Two strictly correlated electrons in a row of two Gaussian dots

On a continuous line, the density ρ is a sum of normalized peaks, with weights 0.75 for exp(−0.25x²) and 1.25 for exp(−0.25(x − 3)²). Pairs at distance d repel with w = 1/d − 1/√(d² + 16). V is the least mean repulsion of any plan, a joint distribution of the two positions with density ρ.

Bounds on the repulsion are rounded outwards (lower ones down, upper ones up). Gaps come from the printed numbers.

Let N(x) be the mean number to the left of x. For falling, convex w, Seidl's plan is optimal (Colombo, De Pascale and Di Marino): draw t uniformly from (0, 1), and put the electrons where N(x) = t and t + 1. It keeps the count in every interval as steady as whole numbers allow. Here the electrons' territories meet at x = 2.03.

To bound its energy, cut t into K equal slices. Since w is convex, a pair's mean repulsion in a slice is at least w at its mean distance (Jensen), and at most the chord of w there, drawn across all distances that the positions' ranges allow (w at the least, if they are unbounded). For K = 5, with the chords from unrounded positions:
t | ranges of the positions | mean positions | repulsion ≥ | ≤
0 to 0.2 | −∞ to −0.90, 2.03 to 2.57 | −1.75, 2.30 | 0.071 | 0.140
0.2 to 0.4 | −0.90 to 0.02, 2.57 to 3.10 | −0.419, 2.835 | 0.113 | 0.129
0.4 to 0.6 | 0.02 to 0.76, 3.10 to 3.67 | 0.397, 3.380 | 0.134 | 0.152
0.6 to 0.8 | 0.76 to 1.43, 3.67 to 4.41 | 1.103, 4.017 | 0.141 | 0.162
0.8 to 1 | 1.43 to 2.03, 4.41 to ∞ | 1.73, 5.15 | 0.102 | 0.205

Averaging over the slices, with the last upper bound standing for V in gap/V:
K | V ≥ | V ≤ | gap/V | time
1 | 0.108 | no bound | – | <0.01 s
2 | 0.109 | 0.444 | 293% | <0.01 s
5 | 0.1122 | 0.1576 | 40% | 0.01 s
20 | 0.1140 | 0.1178 | 3.3% | 0.04 s
100 | 0.114263 | 0.114538 | 0.24% | 0.2 s
500 | 0.1142849 | 0.1143115 | 0.023% | 0.8 s

The dual certificate is the Kantorovich potential u, whose slope at x is the leftward force from the other electron when one is at x. With u(−∞) = 0, uncertified and from unrounded positions:
x | ρ | N(x) | the other | u′ | u
−3 | 0.022 | 0.013 | 2.1 | 0.020 | 0.043
−2 | 0.079 | 0.059 | 2.2 | 0.035 | 0.070
−1 | 0.17 | 0.183 | 2.5 | 0.057 | 0.116
0 | 0.25 | 0.396 | 3.1 | 0.081 | 0.185
1 | 0.29 | 0.668 | 3.9 | 0.095 | 0.275
2 | 0.35 | 0.991 | 6.4 | 0.030 | 0.354
3 | 0.37 | 1.362 | −0.1 | −0.078 | 0.303
4 | 0.28 | 1.699 | 1.1 | −0.095 | 0.213
5 | 0.13 | 1.902 | 1.7 | −0.070 | 0.128
6 | 0.037 | 1.979 | 2.0 | −0.039 | 0.074

Moving the peaks, with their shapes fixed (K = 200):
centres | V ≥ | V ≤
0, 1.5 | 0.19316 | 0.19332
0, 2.25 | 0.15204 | 0.15217
0, 4.5 | 0.064660 | 0.064732
0, 6 | 0.041859 | 0.041922